The π population of C5 in 3,4-dimethylenepyrrole from density matrices under an energy cap

3,4-Dimethylenepyrrole, C₆H₇N, is the planar ring NH–CH–C(CH₂)–C(CH₂)–CH, numbered 1 to 5 in that order, with C6 on C3 and C7 on C4. The ring atoms lie on a circle in the yz plane, with z pointing from its centre to N1 and numbers increasing from +z towards +y, and outside bonds are radial (120° angles within substituents). Its bonds, and their symmetric copies, are N1–C2 = 1.35, C2–C3 = 1.44, C3–C4 = 1.51, C3–C6 = 1.36, N–H = 1.01 and C–H = 1.09 Å. Ĥ is the Coulomb Hamiltonian of 8 π electrons (42 more are frozen) in 7 orbitals: π₁² π₂² π₃² π₄² of Hartree–Fock (RHF) in cc-pVDZ, and the 3 virtual π combinations closest to the STO-3G space. Its rounded integrals define a finite-basis problem, not the continuum one. Energies are in mEh, with totals counted from E(RHF) = −285.624 Eh. The Fock levels are π₁ −580 (50% on N1), π₂ −407 (25% each on C3 and C4), π₃ −360, π₄ −199 (29% each on C2 and C5), π₅ 143 (24% each on C6 and C7), π₆ 327 (20% each on C2 and C5) and π₇ 425 (32% each on C3 and C4). Percentages are uncertified weights of orbitals on atoms and, below, of vectors in excitations i → a of the RHF determinant (only the largest are listed).

ψ is the lowest of 254 ¹A₁ states (in C₂v), and A is the π population of C5, the number of electrons in its atomic orbital, averaged over its C₂v images. Operators are projected on these states. Atomic orbitals are the valence STO-3G functions, projected on the active orbitals and Löwdin-orthogonalized. Enclose ⟨A⟩ in ψ by semidefinite programs over the 353 elements of the one- and two-electron density matrices, given the electron number N, the spin S and an upper bound U on the energy. Bounds are rounded outwards. Widths are taken from the printed bounds; other table entries, intermediate steps and diagnostics use unrounded values.

The one-electron matrix of A has the rounded eigenvalues 0 (×5), 0.5 (×2). Filling the unrounded ones from either end with 4 pairs gives A₋ = 0 ≤ A ≤ A₊ = 2. Shell by shell, RHF gives 2×0.1770 (π₁) + 2×0.0014 (π₂) + 2×0.1590 (π₃) + 2×0.2931 (π₄) ≈ 1.261. Every state has ⟨O†O⟩ ≥ 0 for O ~ aa (D), a†a† (Q) and a†a (G), and ⟨O†O + OO†⟩ ≥ 0 for aaa (T1) and a†aa (T2). For O ~ a†a that keep its spin and spatial symmetry, the eigenstate ψ also obeys 9 Brillouin equations ⟨[Ĥ, O]⟩ = 0 (B) and, being the lowest, stability, ⟨[O†, [Ĥ, O]]⟩ ≥ 0 (St). So ⟨A⟩ lies between the extremes of A over all density matrices that pass these tests and have ⟨Ĥ⟩ ≤ U; no gap is needed. With U = −90.17, from full CI, verified dual solutions give these intervals, whose widths are in units of 0.0248, the distance from RHF's 1.2608 to the uncertified true 1.2360:
conditions | largest block | seconds | energy ≥ | ⟨A⟩ | width
D and occupations ≤ 2 | 16 | 0.34 | −2126 | [A₋, A₊] | 81
DQ | 16 | 0.49 | −225 | [0.83, 1.53] | 28
DQG | 25 | 1.0 | −103 | [1.10, 1.35] | 10
DQG + B | 25 | 0.98 | −103 | [1.17, 1.28] | 4.4
DQG + T1 + T2 | 172 | 24 | −90.57 | [1.214, 1.257] | 1.7
DQG + T1 + T2 + B | 172 | 24 | −90.57 | [1.227, 1.244] | 0.69

B removes 56% of the DQG width. It cannot raise the energy bound, since the relaxed set is closed under orbital rotations. T1 and T2 take the distance from that bound to U from 12.83 to 0.4, for which a square-root law predicts a width of 0.25×√(0.4/12.83) ≈ 0.044; it is 0.043. Keeping occupations between 0 and 2, DQG + B gives [1.14, 1.29] without D, [1.12, 1.32] without Q and [0.95, 1.39] without G.

On states of this N and S, with the squares O†O sorted by O's spin, the DQG certificates read, with rounded multipliers, A − 1.10 ⪰ 0.00478(U − Ĥ) + squares, whose mean in ψ includes 30% from singlet G, 24% from singlet Q and 22% from triplet G; and 1.35 − A ⪰ 0.00450(U − Ĥ) + squares, whose mean in ψ includes 32% from singlet Q, 28% from triplet G and 25% from singlet G. DQG's extreme one-electron density matrices (uncertified) differ most in:
element | of A | at the minimum | in ψ | at the maximum
π₁–π₆ | 0.19 | −0.109 | −0.013 | 0.096
π₄–π₇ | 0.119 | −0.142 | −0.008 | 0.062
π₁–π₅ | 0.144 | −0.084 | −0.017 | 0.099
π₄ | 0.293 | 1.734 | 1.838 | 1.864
The minimum has |⟨[Ĥ, O]⟩| = 140 for the rotation of π₁ into π₆, and a violated doublet T2 condition, led by a†(π₇) a(π₆) a(π₄). The maximum has |⟨[Ĥ, O]⟩| = 170 for the rotation of π₁ into π₆, and a violated doublet T2 condition, led by a†(π₆) a(π₄) a(π₆).

Looser caps give these intervals, beside the extremes over genuine states under the same cap:
cap U | all ¹A₁ states (uncertified) | DQG | DQG + B | DQG + B + St
none | – | [A₋, A₊] | [0.06, 1.99] | [0.57, 1.70]
0 (RHF) | [0.90, 1.54] | [0.87, 1.56] | [1.02, 1.38] | [1.02, 1.38]
−83.7 (CISD) | [1.15, 1.32] | [1.08, 1.38] | [1.15, 1.29] | [1.15, 1.29]
−90.17 (full CI) | [1.2330, 1.2390] | [1.10, 1.35] | [1.17, 1.28] | [1.17, 1.28]

Under the RHF and CISD caps, DQG + B gives a narrower interval than perfect knowledge of which density matrices belong to states would. With no cap, B and St leave 56% of DQG's interval, and B alone 96%. The RHF value, 1.2608, is first excluded by DQG + T1 + T2, and DQG + T1 + T2 + B proves that correlation in this space lowers ⟨A⟩ by 0.016 to 0.034.